Density-matrix conditions for a 12-site piece of the triangular lattice in the attractive Hubbard model

The sites, with one orbital each, lie on a triangular grid:

 1   2   3   4       5   6
   7       8   9  10  11
            12

The 17 nearest-neighbour bonds are 1–2–3–4, 5–6, 8–9–10–11, 1–7, 2–7, 3–8, 4–8, 4–9, 5–10, 5–11, 6–11, 8–12 and 9–12. The Hamiltonian is H = −t Σ hᵢⱼ + U Σ nᵢ↑nᵢ↓, where hᵢⱼ = Σσ (c†ᵢσ cⱼσ + h.c.) hops along a bond. Here t = 1 and U = −6, so energies are in units of t.

We bound E₀, the lowest energy of this finite lattice model with 10 electrons and any spin, by minimizing ⟨H⟩ under conditions that every two-electron density matrix obeys. The dual solutions are verified in interval arithmetic.

Bounds are rounded outwards (lower ones down, upper ones up). Gaps, gains and their percentages come from the printed numbers.

The one-electron levels are −3.130, −2.547, −2.090, −0.775, −0.147, 0.397, 1 (three times), 1.437, 1.737 and 2.119, so 10 free electrons close a shell below a gap of 0.544. The best determinant found gives E₀ ≤ −34.833 and a Lanczos vector of spin 0 over 627,264 determinants gives E₀ ≤ −36.748, a correlation energy of 1.915.

Averaged over spin rotations and the four permutations of the sites that preserve H, the one- and two-electron density matrices have 2967 distinct entries, which fix ⟨H⟩ and are tied by ⟨Σnᵢ⟩ = 10 and ⟨c†c(Σnᵢ − 10)⟩ = 0. Condition D asks for ⟨A†A⟩ ≥ 0 for every combination A of products cc, which gives blocks of 78 singlet and 66 triplet pairs. Alone, it lets all 45 electron pairs take the ground state of two electrons with the one-body terms divided by 9. That energy is at least −6.0284 for a singlet and −0.6308 for a triplet, so E₀ ≥ 45×(−6.0284) = −271.2780. This puts 3.55 electrons in one orbital.

Q does the same for c†c†, and G for c†c less a constant, with 144 charge and 144 spin operators. T1 and T2 ask for ⟨A†A + AA†⟩ ≥ 0 with A made of ccc or of c†cc, in which three-electron terms cancel. Here their terms lie on at most two sites or on one of the 22 connected triples. Symmetry splits the blocks further.

conditions | largest block | seconds | E₀ ≥ | gap/correlation energy
DQ | 57 | 7.4 | −271.080 | 12237%
DG | 102 | 12 | −37.717 | 51%
DQG | 102 | 15 | −37.485 | 38%
DQG + T1 | 127 | 18 | −37.325 | 30%
DQG + T2 terms within a bond | 102 | 15 | −37.443 | 36%
DQG + T2 terms on any two sites | 286 | 25 | −37.043 | 15%
DQG + T1 + T2 | 391 | 50 | −36.939 | 10%

The optima found violate the missing conditions by these lowest eigenvalues, for A with a unit vector of coefficients over distinct products of spin orbitals.

optimum | Q (singlet, triplet) | G (charge, spin) | T1 (spin ½, 3/2) | T2 (spin ½, 3/2)
D | −2.2, −2.2 | −13, −14 | −3.0, −3.0 | −14, −14
DQ | imposed | −4.0, −4.1 | −0.39, −0.31 | −4.0, −4.0
DG | −0.11, −0.011 | imposed | −0.11, −0.035 | −0.15, −0.11
DQG | imposed | imposed | −0.059, −0.026 | −0.078, −0.059
DQG + T1 | imposed | imposed | imposed | −0.072, −0.045

A most violated T2 operator at the DQG optimum has 1%, 67% and 32% of its weight on one, two and three sites. Of the 0.546 that T1 and T2 gain together, T1 alone brings 29% and T2 within bonds 8%. Taking one block out of DQG lowers its unrounded bound by 233.128 for G's spin block, 0.229 for Q's singlets, 0.084 for G's charge block, 0.073 for D's singlets and 0.002 for D's triplets, and by under 0.001 for Q's triplets. Some of the uncertified optimal moments compare with the symmetry-averaged trial state's as follows.

moment | DQ | DQG | all five | trial state
⟨n₁⟩ | 0.848 | 0.739 | 0.716 | 0.690
⟨n₂⟩ | 0.853 | 0.790 | 0.734 | 0.692
⟨n₃⟩ | 0.837 | 1.106 | 1.109 | 1.102
⟨n₄⟩ | 0.819 | 0.687 | 0.669 | 0.642
⟨n₅⟩ | 0.826 | 0.608 | 0.587 | 0.548
⟨n₁↑n₁↓⟩ | 3.807 | 0.307 | 0.289 | 0.274
⟨n₂↑n₂↓⟩ | 3.824 | 0.320 | 0.283 | 0.263
⟨n₃↑n₃↓⟩ | 3.753 | 0.482 | 0.476 | 0.474
⟨n₄↑n₄↓⟩ | 3.672 | 0.277 | 0.260 | 0.245
⟨n₅↑n₅↓⟩ | 3.702 | 0.230 | 0.216 | 0.198
⟨h₁₂⟩ | 0.125 | 0.813 | 0.842 | 0.866
⟨h₁₇⟩ | 0.126 | 0.900 | 0.911 | 0.924
⟨h₂₃⟩ | 0.116 | 0.674 | 0.613 | 0.502
⟨h₃₄⟩ | 0.119 | 0.803 | 0.839 | 0.892
⟨h₃₈⟩ | 0.118 | 0.661 | 0.657 | 0.625
⟨S₁·S₂⟩ | −0.007 | −0.040 | −0.045 | −0.049
⟨S₁·S₇⟩ | −0.008 | −0.046 | −0.049 | −0.053
⟨S₂·S₃⟩ | −0.007 | −0.024 | −0.027 | −0.022
⟨S₃·S₄⟩ | −0.007 | −0.034 | −0.042 | −0.048
natural occupation 4 | 0.879 | 1.504 | 1.496 | 1.565
natural occupation 5 | 0.831 | 1.271 | 1.342 | 1.430
natural occupation 6 | 0.804 | 0.568 | 0.565 | 0.497
natural occupation 7 | 0.785 | 0.301 | 0.310 | 0.309

As U varies, the first three rungs give these lower bounds.

U | best determinant | trial spin | E₀ ≤ | DQ | DG | DQG | last gap/correlation energy
−4 | −27.274 | 0 | −29.033 | −181.462 | −29.715 | −29.519 | 28%
1 | −15.197 | 0 | −15.356 | −15.956 | −15.431 | −15.407 | 32%
2 | −13.056 | 0 | −13.672 | −15.249 | −13.982 | −13.904 | 38%
4 | −9.694 | 0 | −11.213 | −14.582 | −12.260 | −12.106 | 59%
8 | −6.641 | 1 | −8.814 | −14.085 | −10.920 | −10.576 | 81%
16 | −4.887 | 1 | −7.159 | −13.760 | −10.177 | −9.529 | 104%